Bounds on ground-state correlations in the Hubbard model on a branched chain with four sites per cell at n = 1

Spin-½ electrons move on an infinite one-dimensional lattice with sites A, B, C and D in each cell. Each cell's bonds, with the far end's cell offset in brackets, are of three types:
  α: A–C
  β: B–D
  γ: C–D, B–C(1)
Coordination numbers are 1 for A, 2 for B and D, and 3 for C.

  H = −Σ_bonds t T_ij + Σ_sites (U/2) q_i²,

with T_ij = Σ_σ (c†_iσ c_jσ + h.c.) and q_i = n_i − 1. Here t = 1 and U = 16. There is n = 1 electron per site, and e is the ground-state energy per site. What can be proved about ⟨q(B0)²⟩ and ⟨T(A0,C0)⟩ and about other local means, in any ground state averaged over the translations and point symmetries of H? Sites are named by position, so B1 is site B of cell 1.

Bounds and proved ranges are rounded outwards (lower ends down, upper ends up), and a tiny safety margin can shift even round values. Percentages and ratios come from the printed numbers.

Averaging also over spin rotations and the particle–hole symmetry changes none of the means bounded here. The state's expectation values (moments) have the given density, and obey four more kinds of constraint. Minimizing and maximizing a mean over all symmetric moments that do so is a semidefinite program, whose dual certifies the range.

Positivity: ⟨O†O⟩ ≥ 0 for every O on one bond, and for all linear combinations of the following. Operators are taken from windows: those of radius 0 to 3, counted in bonds, around the site B0 hold 1, 3, 6 and 9 sites. The largest supplies c_i; b_i. That of radius 2 supplies S_i; {n_i, n_i²}; c_i c_i; c†_i c_j; c_i c_j; q_i c_j; S_i c_j; c†_i c_j c_j; S_i S_j; c†_i c_j c_k. Here a pair i, j is a bond; a triple i, j, k is any three connected sites; b_iσ = (2n_i,−σ − 1)c_iσ; S is the spin. Adjoints and all spin components are included. Positivity is also imposed for all O on the sites A0 C0 D0, B0 C1 D1 and B0 C0 D0. These involve 735 moments and give e ≥ −0.17404.

Energy: a ground state lies below every trial state. Uncorrelated sites, filled at random so as to minimize just the on-site terms, have energy 0. A Hartree–Fock state in a doubled cell (local spins up to 0.50, hardly any net spin) gives e ≤ −0.12438. Matrix-product states of bond dimension 16 and 40 give e ≤ −0.16841 and −0.16843. So the moments' energy is held below −0.16843.

Stationarity: ⟨[H, O]⟩ = 0 for every number-conserving O. A search among O of low degree gave 34 independent equations with no new moments, raising the bound to −0.17378. Of five simple examples, the three most violated without stationarity follow. We write P_ij = c†_i↑ c†_i↓ c_j↓ c_j↑ + h.c., X_ij = Σ_σ (c†_iσ c_jσ + h.c.)(n_i,−σ − ½), Y_ij = Σ_σ (c†_iσ c_jσ + h.c.)(n_i,−σ − n_j,−σ)², S_ij = ½ c†_i σ c_j + h.c. (σ being the Pauli matrices) and R_kij = c†_k↑ c†_k↓ (c_i↓ c_j↑ + c_j↓ c_i↑) + h.c.
O = Σ_σ (n_i,−σ − ½) c†_iσ c_jσ − h.c., with i = D0, j = B0, gives after merging equivalent terms
  −1 + 2⟨q(B0)²⟩ + ⟨X(B0,C0)⟩ − ⟨q(B0) q(D0)⟩ + 4⟨S(B0)·S(D0)⟩ + 2⟨P(B0,D0)⟩ + 8⟨Y(B0,D0)⟩ − 0.5⟨q(D0) T(B0,C0)⟩ + 2⟨S(D0)·S(B0,C0)⟩ + ⟨R(D0,B0,C0)⟩ = 0.
From the best trial state's unrounded means these terms are about −1.00, 0.04, 0.004, 0.01, −2.41, 0.03, 3.34, 0.01, −0.04 and 0.02, which cancel to two decimals. Without stationarity, the moments found at the lowest and highest ⟨q(B0)²⟩ make it −0.92 and 0.94.
O = Σ_σ (n_i,−σ − ½) c†_iσ c_jσ − h.c., with i = D1, j = C1, gives after merging equivalent terms
  −1 + 2⟨q(B1)²⟩ + ⟨X(D1,A1)⟩ − ⟨q(C1) q(D1)⟩ + 4⟨S(C1)·S(D1)⟩ + 2⟨P(C1,D1)⟩ + 8⟨Y(C1,D1)⟩ + ⟨X(B0,D1)⟩ − 0.5⟨q(D1) T(B1,C1)⟩ + 2⟨S(D1)·S(B1,C1)⟩ + ⟨R(D1,B1,C1)⟩ = 0.
From the best trial state's unrounded means these terms are about −1.00, 0.04, 0.01, 0.01, −0.97, 0.01, 1.90, 0.01, 0.01, −0.04 and 0.02, which cancel to two decimals. Without stationarity, the moments found at the lowest and highest ⟨q(B0)²⟩ make it −0.35 and 0.31.
O = Σ_σ (n_i,−σ − ½) c†_iσ c_jσ − h.c., with i = C1, j = D1, gives after merging equivalent terms
  −1 + 2⟨q(C1)²⟩ + ⟨X(C1,B1)⟩ − ⟨q(C1) q(D1)⟩ + 4⟨S(C1)·S(D1)⟩ + 2⟨P(C1,D1)⟩ + 8⟨Y(C1,D1)⟩ − 0.5⟨q(C1) T(A1,D1)⟩ + 2⟨S(C1)·S(A1,D1)⟩ + ⟨R(C1,A1,D1)⟩ − 0.5⟨q(C1) T(B0,D1)⟩ + 2⟨S(C1)·S(B0,D1)⟩ + ⟨R(C1,B0,D1)⟩ = 0.
From the best trial state's unrounded means these terms are about −1.00, 0.06, 0.01, 0.01, −0.97, 0.01, 1.90, 0.01, −0.04, 0.02, 0.01, −0.03 and 0.01, which cancel to two decimals. Without stationarity, the moments found at the lowest and highest ⟨q(B0)²⟩ make it −0.35 and 0.26.

Stability: the state is a ground state of H − μN for some chemical potential μ, so ⟨O†[H − μN, O]⟩ ≥ 0. This is imposed for linear combinations of one-site operators from the window of radius 2. Particle–hole symmetry allows μ = 0, so they may add or remove particles. For Hermitian O it is the sum rule ⟨[O, [H, O]]⟩ ≥ 0:
  O = q(B0) gives ⟨T(B0,D0)⟩ + ⟨T(B0,C1)⟩ ≥ 0.

The table has the proved ranges as constraints are added, and then as some are weakened again.
constraints | ⟨q(B0)²⟩ | ⟨T(A0,C0)⟩ | seconds
single bonds and energy | 0.0014 to 0.1831 | −0.572 to 1.513 | <0.1
positivity and energy | 0.0132 to 0.0328 | 0.235 to 0.548 | 3
+ stationarity | 0.0197 to 0.0249 | 0.282 to 0.461 | 2
+ stability | 0.0197 to 0.0249 | 0.282 to 0.461 | 2
all four, with the mean-field ceiling −0.12438 | 0.0093 to 0.0349 | 0.002 to 0.487 | 2
no energy ceiling | 0.0000 to 0.0355 | −0.001 to 0.487 | 2
no energy ceiling and no stability | 0.0000 to 1.0000 | −1.001 to 1.001 | 2
For ⟨q(B0)²⟩, stationarity narrows the range by 73%. With no ceiling it is 6.8 times as wide, and there stability cuts 96% of the range. For ⟨T(A0,C0)⟩, stationarity narrows the range by 43%. With no ceiling it is 2.7 times as wide, and there stability cuts 76% of the range.

With all constraints, the proved ranges are these, beside uncertified values.
mean | bonds apart | proved range | best trial state | mean field
⟨q(B0)²⟩ | 0 | 0.0197 to 0.0249 | 0.0206 | 0.0154
⟨q(C0)²⟩ | 0 | 0.0262 to 0.0330 | 0.0276 | 0.0230
⟨q(A0)²⟩ | 0 | 0.0088 to 0.0149 | 0.0130 | 0.0078
⟨T(A0,C0)⟩ | 1 | 0.282 to 0.461 | 0.417 | 0.248
⟨T(B0,D0)⟩ | 1 | 0.351 to 0.471 | 0.422 | 0.248
⟨T(C0,D0)⟩ | 1 | 0.201 to 0.349 | 0.245 | 0.247
⟨S(C0)·S(D0)⟩ | 1 | −0.433 to −0.148 | −0.243 | −0.246
⟨S(A0)·S(C0)⟩ | 1 | −0.683 to −0.322 | −0.593 | −0.248
⟨S(B0)·S(D0)⟩ | 1 | −0.689 to −0.440 | −0.604 | −0.248
⟨S(B0)·S(A1)⟩ | 2 | 0.039 to 0.243 | 0.177 | 0.244
⟨S(B0)·S(C0)⟩ | 2 | 0.068 to 0.239 | 0.156 | 0.240
⟨q(B0) q(D0)⟩ | 1 | −0.0149 to −0.0105 | −0.0129 | −0.0077
⟨q(A0) q(C0)⟩ | 1 | −0.0143 to −0.0085 | −0.0127 | −0.0077
⟨q(C0) q(D0)⟩ | 1 | −0.0109 to −0.0059 | −0.0073 | −0.0076
⟨q(B0) q(C0)⟩ | 2 | −0.0037 to 0.0030 | −0.0001 | −0.00003
⟨P(B0,D0)⟩ | 1 | 0.0106 to 0.0149 | 0.0129 | 0.0077

The sign of the spin correlation is antiferromagnetic for ⟨S(C0)·S(D0)⟩, ⟨S(A0)·S(C0)⟩ and ⟨S(B0)·S(D0)⟩, and ferromagnetic for ⟨S(B0)·S(A1)⟩ and ⟨S(B0)·S(C0)⟩. The ranges prove, for instance, ⟨q(B0)²⟩ > ⟨q(A0)²⟩, ⟨q(C0)²⟩ > ⟨q(B0)²⟩, ⟨q(C0)²⟩ > ⟨q(A0)²⟩ and ⟨T(B0,D0)⟩ > ⟨T(C0,D0)⟩. They exclude the mean-field value of 12 of these means. The energy itself is known to 3.2% of the 0.16843 gained over the uncorrelated sites: −0.17378 ≤ e ≤ −0.16843.